Borromean windows of AAAAB and its parts, in Yukawa wells

Particles move in the three-dimensional continuum at zero total momentum, with H = Σkᵢpᵢ² + gΣxᵢⱼ v(rᵢⱼ), p = −i∇ and v(r) = −exp(−r)/r. Here k = ħ²/2m is 1 for A and 1 for B, and x is 0 for AA and 1 for AB. Like particles are bosons. For AAB, AAAB and AAAAB, numbered as written, bound the critical g above which H has negative spectrum. Which can be bound while none of their parts is?

Bounds are rounded outwards (lower ones down, upper ones up), which can only narrow a proved window. The table's ratios come from the printed bounds, and are also rounded outwards.

Counting nodes at zero energy shows that p² + gv first binds at g₀ ∈ [1.6798, 1.6799]. So a pair binds at g₀(kᵢ + kⱼ)/x, which is in [3.359, 3.360] for AB.
If the kinetic energy T is at least Σaᵢⱼpᵢⱼ², with each pᵢⱼ conjugate to rᵢⱼ, then H ≥ 0 for g ≤ g₀ min(a/x). The naive shares (kᵢ + kⱼ)/(number of bodies − 1) drop each pair's overall motion, and Hall and Post's (kᵢ + kⱼ)(mᵢ + mⱼ)/Σm do not. Better still, take a simplex with squared edges Dᵢⱼ, put (Dⱼₗ − Dᵢₗ)/2Dᵢⱼ of each spectator's pₗ into pᵢⱼ, match T whenever pᵢ = −pⱼ and the rest vanish, and tune D until a is nearly proportional to x. Shares and their equations are exact rationals, used unrounded, and decimals of a/x are rounded down. In the other direction, a trial state has negative energy above g = ⟨T⟩/⟨−Σxv⟩.

AAB. For AB, the naive a/x = 1 gives 1.679, and Hall and Post's 4/3 gives 2.239. Edges D₁₂ = 38 and D₁₃ = 26 give p₁₂ = (p₁ − p₂)/2 and p₁₃ = (p₁ − p₃)/2 − (3/13)p₂. Matching needs
a₁₂ + (361/338) a₁₃ = 2
(1/4) a₁₂ + (725/676) a₁₃ = 2
so T = (4/363) p₁₂² + (676/363) (p₁₃² + p₂₃²). Now a/x ≥ 1.862, and nothing binds up to 3.127. A Gaussian with ⟨r²⟩ ≈ (5.93, 4.05) has ⟨T⟩ ≤ 2.075 and ⟨Σxv⟩ ≤ −0.4102, so its energy is negative from g = 5.059.

AAAB. For AB, the naive a/x = 2/3 gives 1.119, and Hall and Post's 1 gives 1.679. Edges D₁₂ = 136 and D₁₄ = 91 give p₁₂ = (p₁ − p₂)/2 and p₁₄ = (p₁ − p₄)/2 − (45/182)(p₂ + p₃). Matching needs
(3/2) a₁₂ + 1.1168 a₁₄ ≈ 2
(1/2) a₁₂ + 1.1278 a₁₄ ≈ 2
so T ≈ 0.01939 (p₁₂² + p₁₃² + p₂₃²) + 1.765 (p₁₄² + p₂₄² + p₃₄²). Now a/x ≥ 1.764, and nothing binds up to 2.963. A Gaussian with ⟨r²⟩ ≈ (6.07, 4.05) has ⟨T⟩ ≤ 2.965 and ⟨Σxv⟩ ≤ −0.6153, so its energy is negative from g = 4.819.

AAAAB. For AB, the naive a/x = 1/2 gives 0.839, and Hall and Post's 4/5 gives 1.343. Edges D₁₂ = 55 and D₁₅ = 36 give p₁₂ = (p₁ − p₂)/2 and p₁₅ = (p₁ − p₅)/2 − (19/72)(p₂ + p₃ + p₄). Matching needs
2 a₁₂ + 1.1671 a₁₅ ≈ 2
(3/4) a₁₂ + 1.1672 a₁₅ ≈ 2
so T ≈ 0.0002644 (p₁₂² + p₁₃² + p₁₄² + p₂₃² + p₂₄² + p₃₄²) + 1.713 (p₁₅² + p₂₅² + p₃₅² + p₄₅²). Now a/x ≥ 1.713, and nothing binds up to 2.877. A Gaussian with ⟨r²⟩ ≈ (6.18, 4.05) has ⟨T⟩ ≤ 3.811 and ⟨Σxv⟩ ≤ −0.8204, so its energy is negative from g = 4.646.

Sums of correlated Gaussians (their number and time in brackets) give upper bounds. The last column is the critical g relative to the g at which one of the cluster's pairs first binds, so it is at most 1.
cluster | critical g ≥ | ≤, small basis | ≤, large basis | ratio
AAB | 3.127 | 3.401 (8, 0.2 s) | 3.341 (32, 1.3 s) | [0.930, 0.995]
AAAB | 2.963 | 3.379 (6, 0.3 s) | 3.302 (28, 4.0 s) | [0.881, 0.984]
AAAAB | 2.877 | 3.313 (6, 1.4 s) | 3.256 (28, 30 s) | [0.856, 0.970]
AAB is bound with no bound part for 3.341 < g ≤ 3.359. AAAB has negative spectrum before any pair does, but AAB is only excluded up to 3.127, so which of them binds first is undecided. AAAAB has negative spectrum before any pair does, but AAAB is only excluded up to 2.963, so which of them binds first is undecided.